Bazley against Temple for masses 3/2, 1 and ∞ and charges −3/4, −1 and 10

In the 3D continuum (ħ = 1), three particles with masses 3/2, 1 and ∞ and charges −3/4, −1 and 10 have
H = p₁²/3 + p₂²/2 + 3/(4r₁₂) − 15/(2r₁₃) − 10/r₂₃.
E is the bottom of the spectrum, with particle 3 fixed.

Final and intermediate bounds are rounded outwards (lower ones down, upper ones up). Gaps come from the printed bounds.

1. Bazley's projection. Without 3/(4r₁₂) the ground state is exp(−45r₁₃/4 − 10r₂₃), at −675/16 − 50 = −1475/16, and the next level is 2025/64 higher. That alone gives E ≥ −92.188. The bare ground state has ⟨r₁₂⟩ = 3/(45/2) + 3/20 − (3·(45/4)² + 7·(45/4)·10 + 3·10²)/(2·(85/4)³) ≤ 0.2069, so by Cauchy–Schwarz 3/(4r₁₂) is at least (3/4)/0.2069 times its projector. That lifts this one state and leaves the next level where it is.
E ≥ −1475/16 + min((3/4)/0.2069, 2025/64) ≥ −88.563. It also shows that H's second level is at least −60.547.

2. Unscreened exponents. For ψ = exp(−11.2r₁₃ − 10r₂₃),
Hψ/ψ = −6886/75 − 1/(30r₁₃) + 3/(4r₁₂).
1/r₁₃ has mean and standard deviation 11.2, and 1/r₂₃ has 10, independently. Particle 2's cloud has the potential 1/r − (10 + 1/r)e^(−20r), and ⟨1/r₁₂²⟩ = ∫k dk/((1 + k²/501.76)(1 + k²/400))².
⟨1/r₁₂⟩ = 11.2·10·(11.2² + 3·11.2·10 + 10²)/21.2³ ≈ 6.59954
⟨1/r₁₂²⟩ = 2·112²·225.44/25.44² − 8·112⁴·ln(11.2/10)/25.44³ ≈ 74.3797, so Var(1/r₁₂) ≈ 30.826
⟨1/(r₁₂r₁₃)⟩ = 11.2²·10·31.2/21.2² ≈ 87.0801, so their covariance is about 13.165
⟨1/(r₁₂r₂₃)⟩ = 10²·11.2·32.4/21.2² ≈ 80.7405, so their covariance is about 14.745
H's mean is −6886/75 − (1/30)·11.2 + (3/4)·6.59954, between −87.238 and −87.237, so E ≤ −87.237. Its variance, about ((1/30)·11.2)² + (9/16)·30.826 − 0.05·13.165, is at most 16.83.
Temple's inequality, mean − variance/(second level − mean), gives E ≥ −87.238 − 16.83/(87.237 − 60.547) ≥ −87.869.

3. Screened exponents. For ψ = exp(−11r₁₃ − 9.7r₂₃),
Hψ/ψ = −52427/600 − 1/(6r₁₃) − 0.3/r₂₃ + 3/(4r₁₂).
1/r₁₃ has mean and standard deviation 11, and 1/r₂₃ has 9.7, independently.
⟨1/r₁₂⟩ = 11·9.7·(11² + 3·11·9.7 + 9.7²)/20.7³ ≈ 6.43815
⟨1/r₁₂²⟩ = 2·106.7²·215.09/26.91² − 8·106.7⁴·ln(11/9.7)/26.91³ ≈ 70.7969, so Var(1/r₁₂) ≈ 29.347
⟨1/(r₁₂r₁₃)⟩ = 11²·9.7·30.4/20.7² ≈ 83.2703, so their covariance is about 12.451
⟨1/(r₁₂r₂₃)⟩ = 9.7²·11·31.7/20.7² ≈ 76.5693, so their covariance is about 14.119
H's mean is −52427/600 − (1/6)·11 − 0.3·9.7 + (3/4)·6.43815, between −87.294 and −87.293, so E ≤ −87.293. Its variance, about ((1/6)·11)² + (0.3·9.7)² + (9/16)·29.347 − 0.25·12.451 − 0.45·14.119, is at most 18.88.
Temple's inequality gives E ≥ −87.294 − 18.88/(87.293 − 60.547) ≥ −88.000.

4. Retuned exponents, aimed at Temple's bound. For ψ = exp(−11.2r₁₃ − 9.9r₂₃),
Hψ/ψ = −54491/600 − 1/(30r₁₃) − 0.1/r₂₃ + 3/(4r₁₂).
1/r₁₃ has mean and standard deviation 11.2, and 1/r₂₃ has 9.9, independently.
⟨1/r₁₂⟩ = 11.2·9.9·(11.2² + 3·11.2·9.9 + 9.9²)/21.1³ ≈ 6.56373
⟨1/r₁₂²⟩ = 2·110.88²·223.45/27.43² − 8·110.88⁴·ln(11.2/9.9)/27.43³ ≈ 73.5835, so Var(1/r₁₂) ≈ 30.501
⟨1/(r₁₂r₁₃)⟩ = 11.2²·9.9·31/21.1² ≈ 86.4705, so their covariance is about 12.957
⟨1/(r₁₂r₂₃)⟩ = 9.9²·11.2·32.3/21.1² ≈ 79.6390, so their covariance is about 14.658
H's mean is −54491/600 − (1/30)·11.2 − 0.1·9.9 + (3/4)·6.56373, between −87.259 and −87.258, so E ≤ −87.258. Its variance, about ((1/30)·11.2)² + (0.1·9.9)² + (9/16)·30.501 − 0.05·12.957 − 0.15·14.658, is at most 15.43.
Temple's inequality gives E ≥ −87.259 − 15.43/(87.258 − 60.547) ≥ −87.837.

Result: −87.837 ≤ E ≤ −87.293. Relative to the trial state's total binding, 87.293, the gaps are 5.6% (no repulsion), 1.5% (Bazley), 0.66% (Temple, unscreened exponents), 0.81% (Temple, screened exponents) and 0.62% (Temple, retuned exponents). A large basis gives −87.335 (uncertified), 0.502 above the lower bound and 0.042 below the upper. By Eckart's inequality, the ground state's weight in exp(−11r₁₃ − 9.7r₂₃) is at least (87.293 − 60.547)/(87.837 − 60.547) ≥ 0.980.

Second case. Three particles with masses 3/2, 1 and ∞ and charges −3/2, −1 and 10 have
H = p₁²/3 + p₂²/2 + 3/(2r₁₂) − 15/r₁₃ − 10/r₂₃.

1. Bazley's projection. Without 3/(2r₁₂) the ground state is exp(−45r₁₃/2 − 10r₂₃), at −675/4 − 50 = −875/4, and the next level is 75/2 higher. That alone gives E ≥ −218.75. The bare ground state has ⟨r₁₂⟩ = 3/45 + 3/20 − (3·(45/2)² + 7·(45/2)·10 + 3·10²)/(2·(65/2)³) ≤ 0.1673, so by Cauchy–Schwarz 3/(2r₁₂) is at least (3/2)/0.1673 times its projector.
E ≥ −875/4 + min((3/2)/0.1673, 75/2) ≥ −209.79. It also shows that H's second level is at least −181.25.

2. Unscreened exponents. For ψ = exp(−22.5r₁₃ − 10r₂₃),
Hψ/ψ = −218.75 + 3/(2r₁₂).
1/r₁₃ has mean and standard deviation 22.5, and 1/r₂₃ has 10, independently. Particle 2's cloud has the potential 1/r − (10 + 1/r)e^(−20r), and ⟨1/r₁₂²⟩ = ∫k dk/((1 + k²/2025)(1 + k²/400))².
⟨1/r₁₂⟩ = 22.5·10·(22.5² + 3·22.5·10 + 10²)/32.5³ ≈ 8.39782
⟨1/r₁₂²⟩ = 2·225²·606.25/406.25² − 8·225⁴·ln(22.5/10)/406.25³ ≈ 123.945, so Var(1/r₁₂) ≈ 53.422
⟨1/(r₁₂r₁₃)⟩ = 22.5²·10·42.5/32.5² ≈ 203.698, so their covariance is about 14.747
⟨1/(r₁₂r₂₃)⟩ = 10²·22.5·55/32.5² ≈ 117.160, so their covariance is about 33.182
H's mean is −218.75 + (3/2)·8.39782, between −206.16 and −206.15, so E ≤ −206.15. Its variance, about (9/4)·53.422, is at most 120.2.
Temple's inequality, mean − variance/(second level − mean), gives E ≥ −206.16 − 120.2/(206.15 − 181.25) ≥ −210.99.

3. Screened exponents. For ψ = exp(−22.3r₁₃ − 9r₂₃),
Hψ/ψ = −61879/300 − 2/(15r₁₃) − 1/r₂₃ + 3/(2r₁₂).
1/r₁₃ has mean and standard deviation 22.3, and 1/r₂₃ has 9, independently.
⟨1/r₁₂⟩ = 22.3·9·(22.3² + 3·22.3·9 + 9²)/31.3³ ≈ 7.72574
⟨1/r₁₂²⟩ = 2·200.7²·578.29/416.29² − 8·200.7⁴·ln(22.3/9)/416.29³ ≈ 105.573, so Var(1/r₁₂) ≈ 45.886
⟨1/(r₁₂r₁₃)⟩ = 22.3²·9·40.3/31.3² ≈ 184.106, so their covariance is about 11.822
⟨1/(r₁₂r₂₃)⟩ = 9²·22.3·53.6/31.3² ≈ 98.8248, so their covariance is about 29.293
H's mean is −61879/300 − (2/15)·22.3 − 9 + (3/2)·7.72574, between −206.65 and −206.64, so E ≤ −206.64. Its variance, about ((2/15)·22.3)² + (9)² + (9/4)·45.886 − 0.4·11.822 − 3·29.293, is at most 100.5.
Temple's inequality gives E ≥ −206.65 − 100.5/(206.64 − 181.25) ≥ −210.61.

4. Retuned exponents, aimed at Temple's bound. For ψ = exp(−22.44r₁₃ − 9.4r₂₃),
Hψ/ψ = −212.0312 − 0.04/r₁₃ − 0.6/r₂₃ + 3/(2r₁₂).
1/r₁₃ has mean and standard deviation 22.44, and 1/r₂₃ has 9.4, independently.
⟨1/r₁₂⟩ = 22.44·9.4·(22.44² + 3·22.44·9.4 + 9.4²)/31.84³ ≈ 8.003296
⟨1/r₁₂²⟩ = 2·210.936²·591.9136/415.1936² − 8·210.936⁴·ln(22.44/9.4)/415.1936³ ≈ 113.0113, so Var(1/r₁₂) ≈ 48.959
⟨1/(r₁₂r₁₃)⟩ = 22.44²·9.4·41.24/31.84² ≈ 192.5511, so their covariance is about 12.957
⟨1/(r₁₂r₂₃)⟩ = 9.4²·22.44·54.28/31.84² ≈ 106.1628, so their covariance is about 30.932
H's mean is −212.0312 − 0.04·22.44 − 0.6·9.4 + (3/2)·8.003296, between −206.57 and −206.56, so E ≤ −206.56. Its variance, about (0.04·22.44)² + (0.6·9.4)² + (9/4)·48.959 − 0.12·12.957 − 1.8·30.932, is at most 85.55.
Temple's inequality gives E ≥ −206.57 − 85.55/(206.56 − 181.25) ≥ −209.96.

Result: −209.79 ≤ E ≤ −206.64. Relative to the trial state's total binding, 206.64, the gaps are 5.9% (no repulsion), 1.5% (Bazley), 2.1% (Temple, unscreened exponents), 1.9% (Temple, screened exponents) and 1.6% (Temple, retuned exponents). A large basis gives −206.74 (uncertified). By Eckart's inequality, the ground state's weight in exp(−22.3r₁₃ − 9r₂₃) is at least (206.64 − 181.25)/(209.79 − 181.25) ≥ 0.88.